Squares of differential operators for a quartic dispersion

(a) On the line, with p = −i d/dx, let H = p⁴ + (1/2)px²p + (1/2)p² + 6x⁴. Enclose E₀, the infimum of ⟨H⟩.
(b) As in (a), with H = p⁴ + 3px²p + (1/2)p² + 6x⁴.
(c) As in (a), with H = p⁴ + 4px²p + (1/2)p² + 6x⁴.

Bounds are rounded outwards (lower ones down, upper ones up). Gaps and percentages come from the rounded numbers as printed.

(a) H is real, so take ψ real. Products are reduced by parts: ∫fψψ′ = −½∫f′ψ², ∫fψ′ψ″ = −½∫f′ψ′² and ∫fψψ″ = ∫(½f″ψ² − fψ′²).

The squares
  ‖ψ″ − (1/4)x²ψ + ψ‖² = ⟨p⁴ + (1/2)px²p − 2p² + (1/16)x⁴ − (1/2)x² + 1/2⟩
  (95/16)‖x²ψ − (36/95)ψ‖² = ⟨(95/16)x⁴ − (9/2)x² + 81/95⟩
  (5/2)‖ψ′ + (7/5)xψ‖² = ⟨(5/2)p² + (49/10)x² − 7/2⟩
  (1/10)‖xψ‖² = ⟨(1/10)x²⟩
add up to ⟨H − 204/95⟩, so E₀ ≥ 204/95 > 2.14.

Mixing xψ′ into the squares does better:
  ‖ψ″ + 2x²ψ + 2xψ′ + ψ‖² = ⟨p⁴ − 4p² + 4x⁴ − 8x² + 3⟩
  2‖x²ψ + (1/2)xψ′‖² = ⟨(1/2)px²p + 2x⁴ − 3x²⟩
  (9/2)‖ψ′ + (14/9)xψ‖² = ⟨(9/2)p² + (98/9)x² − 7⟩
  (1/9)‖xψ‖² = ⟨(1/9)x²⟩
These add up to ⟨H − 4⟩, so E₀ ≥ 4.

The state e^(−3x²/4) has ⟨p⁴⟩ = 27/16, ⟨px²p⟩ = 3/4, ⟨p²⟩ = 3/4 and ⟨x⁴⟩ = 1/3, so E₀ ≤ 27/16 + 3/8 + 3/8 + 2 = 71/16 < 4.44.

The state (1 + x²/3)e^(−x²) has ⟨p⁴⟩ = 91/57, ⟨px²p⟩ = 179/228, ⟨p²⟩ = 127/171 and ⟨x⁴⟩ = 299/912, so E₀ ≤ 91/57 + 179/456 + 127/342 + 299/152 = 740/171 < 4.33.

So 4.00 ≤ E₀ ≤ 4.33, a gap of 8.3% of the height above the least value of H's Weyl symbol (3.99). Numerically (uncertified) E₀ ≈ 4.243. On the same scale the lower bounds 2.14 and 4.00 miss it by 53% and 6.1%, and the upper bounds 4.44 and 4.33 by 4.9% and 2.2%.

(b) The squares
  ‖ψ″ − (3/2)x²ψ + (4/3)ψ‖² = ⟨p⁴ + 3px²p − (8/3)p² + (9/4)x⁴ − 4x² − 11/9⟩
  (15/4)‖x²ψ − (4/15)ψ‖² = ⟨(15/4)x⁴ − 2x² + 4/15⟩
  (19/6)‖ψ′ + (26/19)xψ‖² = ⟨(19/6)p² + (338/57)x² − 13/3⟩
  (4/57)‖xψ‖² = ⟨(4/57)x²⟩
add up to ⟨H − 238/45⟩, so E₀ ≥ 238/45 > 5.288.

Mixing xψ′ into the squares does better:
  ‖ψ″ + (29/12)x²ψ + (11/4)xψ′ + (17/12)ψ‖² = ⟨p⁴ + (131/48)px²p − (67/12)p² + (841/144)x⁴ − (1885/144)x² + 53/18⟩
  (23/144)‖x²ψ + (27/23)xψ′ − (13/23)ψ‖² = ⟨(81/368)px²p + (23/144)x⁴ − (107/144)x² + 65/414⟩
  (7/138)‖xψ′ + (6/7)ψ‖² = ⟨(7/138)px²p − 1/161⟩
  (73/12)‖ψ′ + (110/73)xψ‖² = ⟨(73/12)p² + (3025/219)x² − 55/6⟩
  (3/146)‖xψ‖² = ⟨(3/146)x²⟩
These add up to ⟨H − 85/14⟩, so E₀ ≥ 85/14 > 6.071.

The state e^(−3x²/4) has ⟨p⁴⟩ = 27/16, ⟨px²p⟩ = 3/4, ⟨p²⟩ = 3/4 and ⟨x⁴⟩ = 1/3, so E₀ ≤ 27/16 + 9/4 + 3/8 + 2 = 101/16 < 6.313.

So 6.071 ≤ E₀ ≤ 6.313, a gap of 5.1% of the height above the least value of H's Weyl symbol (4.78). Numerically (uncertified) E₀ ≈ 6.2801. On the same scale the lower bounds 5.288 and 6.071 miss it by 21% and 4.4%, and the upper by 0.69%.

(c) The squares
  ‖ψ″ − 2x²ψ + (3/2)ψ‖² = ⟨p⁴ + 4px²p − 3p² + 4x⁴ − 6x² − 7/4⟩
  2‖x²ψ − (3/8)ψ‖² = ⟨2x⁴ − (3/2)x² + 9/32⟩
  (7/2)‖ψ′ + (10/7)xψ‖² = ⟨(7/2)p² + (50/7)x² − 5⟩
  (5/14)‖xψ‖² = ⟨(5/14)x²⟩
add up to ⟨H − 207/32⟩, so E₀ ≥ 207/32 > 6.468.

Mixing xψ′ into the squares does better:
  ‖ψ″ + (29/12)x²ψ + (35/12)xψ′ + (3/2)ψ‖² = ⟨p⁴ + (529/144)px²p − (71/12)p² + (841/144)x⁴ − (667/48)x² + 65/24⟩
  (23/144)‖x²ψ + (29/23)xψ′ − (6/23)ψ‖² = ⟨(841/3312)px²p + (23/144)x⁴ − (11/16)x² + 35/552⟩
  (5/69)‖xψ′ + (3/20)ψ‖² = ⟨(5/69)px²p − 17/1840⟩
  (77/12)‖ψ′ + (116/77)xψ‖² = ⟨(77/12)p² + (3364/231)x² − 29/3⟩
  (19/924)‖xψ‖² = ⟨(19/924)x²⟩
These add up to ⟨H − 1657/240⟩, so E₀ ≥ 1657/240 > 6.904.

The state e^(−3x²/4) has ⟨p⁴⟩ = 27/16, ⟨px²p⟩ = 3/4, ⟨p²⟩ = 3/4 and ⟨x⁴⟩ = 1/3, so E₀ ≤ 27/16 + 3 + 3/8 + 2 = 113/16 < 7.063.

So 6.904 ≤ E₀ ≤ 7.063, a gap of 3.1% of the height above the least value of H's Weyl symbol (5.05). Numerically (uncertified) E₀ ≈ 7.0540. On the same scale the lower bounds 6.468 and 6.904 miss it by 12% and 3.0%, and the upper by 0.18%.